How densely can fermions fill a Landau level with some angular momenta forbidden?

Spinless fermions occupy one Landau level of the infinite plane, with magnetic length 1, and m is a pair's relative angular momentum. We bound the greatest filling ν, in particles per flux quantum, at which (a) no pair has m = 1; (b) no pair has m = 3 or 9; (c) no pair has m = 3, 5 or 9.

Ceilings on ν are rounded up, and ratios come from the printed numbers.

The guiding centres Rⱼ have a structure factor s = ⟨|Σⱼ exp(ik·Rⱼ)|²⟩/N ≥ 0, averaged over angles and without the mean density's peak. Write x = k² and [f] = ∫s f exp(−x/2) dx. A particle has on average aₘ = 2ν − 2(−1)ᵐ + [Lₘ] ≥ 0 partners of relative angular momentum m, with Laguerre's Lₘ(x). The statistics make aₘ = 0 for even m. A nonnegative function has a nonnegative moment, and adding amplitudes until only ν is left caps ν. Interval arithmetic proves each inequality for all x ≥ 0.

Those are the pair constraints. For three-fermion operators O, ⟨O†O + OO†⟩ ≥ 0 gives matrix conditions on the same unknowns. T2 is for a pair with odd m and a hole with angular momentum j about it, up to some m + j. Its diagonal is aₘ/4 + [ψ] ≥ 1, where ψ = 2(i!/(i + l)!) xˡ Lᵢ⁽ˡ⁾(x)² exp(−x/2), i = min(m, j) and l = |m − j|.

(a) a₁ = 0. Laughlin's Π(zᵢ − zⱼ)³ reaches ν = 1/3. Use T2 for m = 1 and j = 4, with ψ = (1/12)x³(4 − x)² exp(−x/2). The optimum with pair constraints alone violates it, with a₁/4 + [ψ] = 0.556.
W = 0.616L₀ + 0.247L₁ + 0.138L₂ − 0.092ψ = 1.001 − 0.523x + 0.138x²/2 − 0.092ψ ≥ 0

x | 0.5 | 1 | 2 | 3.3 | 6.8 | 10 | 15
W | 0.748 | 0.505 | 0.141 | 0.001 | 0.004 | 0.811 | 6.949

So 0 ≤ [W] + 0.092(a₁/4 + [ψ] − 1) = 0.922 − 2.002ν, and ν ≤ 0.4606.

(b) a₃ = a₉ = 0. Laughlin's Π(zᵢ − zⱼ)¹¹ reaches ν = 1/11. Use T2 for m = 3 and j = 0, with ψ = (1/3)x³ exp(−x/2). The optimum with pair constraints alone violates it, with a₃/4 + [ψ] = 0.513.
W = 0.321L₀ + 0.206L₂ + 0.1615L₃ + 0.118L₄ + 0.08L₆ + 0.035L₈ + 0.055L₉ + 0.024L₁₀ − 0.174ψ = 1.0005 − 2.8635x + 6.6385x²/2 − 11.6935x³/6 + 15.738x⁴/24 − 15.418x⁵/120 + 10.72x⁶/720 − 5.14x⁷/5040 + 1.61x⁸/40320 − 0.295x⁹/362880 + 0.024x¹⁰/3628800 − 0.174ψ ≥ 0

x | 0.5 | 1 | 1.4 | 2 | 4 | 8.6 | 15
W | 0.186 | 0.013 | 0.001 | 0.001 | 0.413 | 0.032 | 1.090

So 0 ≤ [W] + 0.174(a₃/4 + [ψ] − 1) = 0.961 − 2.001ν, and ν ≤ 0.4803.

(c) a₃ = a₅ = a₉ = 0. Laughlin's Π(zᵢ − zⱼ)¹¹ reaches ν = 1/11. Use T2 for m = 1 and j = 1, with ψ = 2(1 − x)² exp(−x/2). The optimum with pair constraints alone violates it, with a₁/4 + [ψ] = 0.723.
W = 0.419L₀ − 0.12475L₁ + 0.185L₂ + 0.236L₃ + 0.174L₄ + 0.089L₅ + 0.03L₆ − 0.006L₈ − 0.003L₉ − 0.499ψ = 0.99925 − 2.19925x + 3.001x²/2 − 1.834x³/6 + 0.271x⁴/24 + 0.445x⁵/120 − 0.39x⁶/720 + 0.156x⁷/5040 − 0.033x⁸/40320 + 0.003x⁹/362880 − 0.499ψ ≥ 0

x | 0.5 | 1.3 | 2 | 4 | 7.2 | 10 | 15
W | 0.043 | 0.001 | 0.059 | 0.357 | 0.015 | 0.875 | 0.343

So 0 ≤ [W] + 0.499(a₁/4 + [ψ] − 1) = 0.7105 − 1.9985ν, and ν ≤ 0.3556.

Optimized ceilings on ν follow, first from the pair constraints up to a given m, and last with one group of them left out.

Constraints | (a) | (b) | (c) | Time
m ≤ 1 | 1.0001 | – | – | <0.01 s
m ≤ 3 | 0.5001 | – | – | 0.02 s
m ≤ 5 | 0.5001 | – | – | 0.02 s
m ≤ 7 | 0.4785 | – | – | 0.03 s
m ≤ 9 | – | 0.5663 | 0.4215 | 0.03 s
m ≤ 11 | 0.4769 | 0.5063 | 0.4191 | 0.05 s
m ≤ 15 | 0.4768 | 0.4990 | 0.4177 | 0.07 s
m ≤ 19 | 0.4768 | 0.4913 | 0.4176 | 0.08 s
pairs and T2 to 4 | 0.4739 | 0.4590 | 0.3453 | 0.1 s
pairs and T2 to 10 | 0.3960 | 0.3941 | 0.3118 | 0.4 s
pairs and T2 to 16 | 0.3921 | 0.3428 | 0.3083 | 1.1 s
m ≤ 19 without aₘ ≥ 0 | 0.4787 | 0.4914 | 0.4176 | –

So the greatest filling lies (a) between 1/3 and 0.3921, a ratio of 1.18; (b) between 1/11 and 0.3428, a ratio of 3.77; (c) between 1/11 and 0.3083, a ratio of 3.39. With pair constraints alone, the relaxations' optima begin with these uncertified amplitudes, where 0 means under 0.0005:

m | 1 | 3 | 5 | 7 | 9 | 11
(a) aₘ | 0 | 4.66 | 1.34 | 0 | 2.28 | 1.69
(b) aₘ | 2.23 | 0 | 1.92 | 3.32 | 0 | 5.76
(c) aₘ | 2.02 | 0 | 0 | 4.34 | 0 | 2.35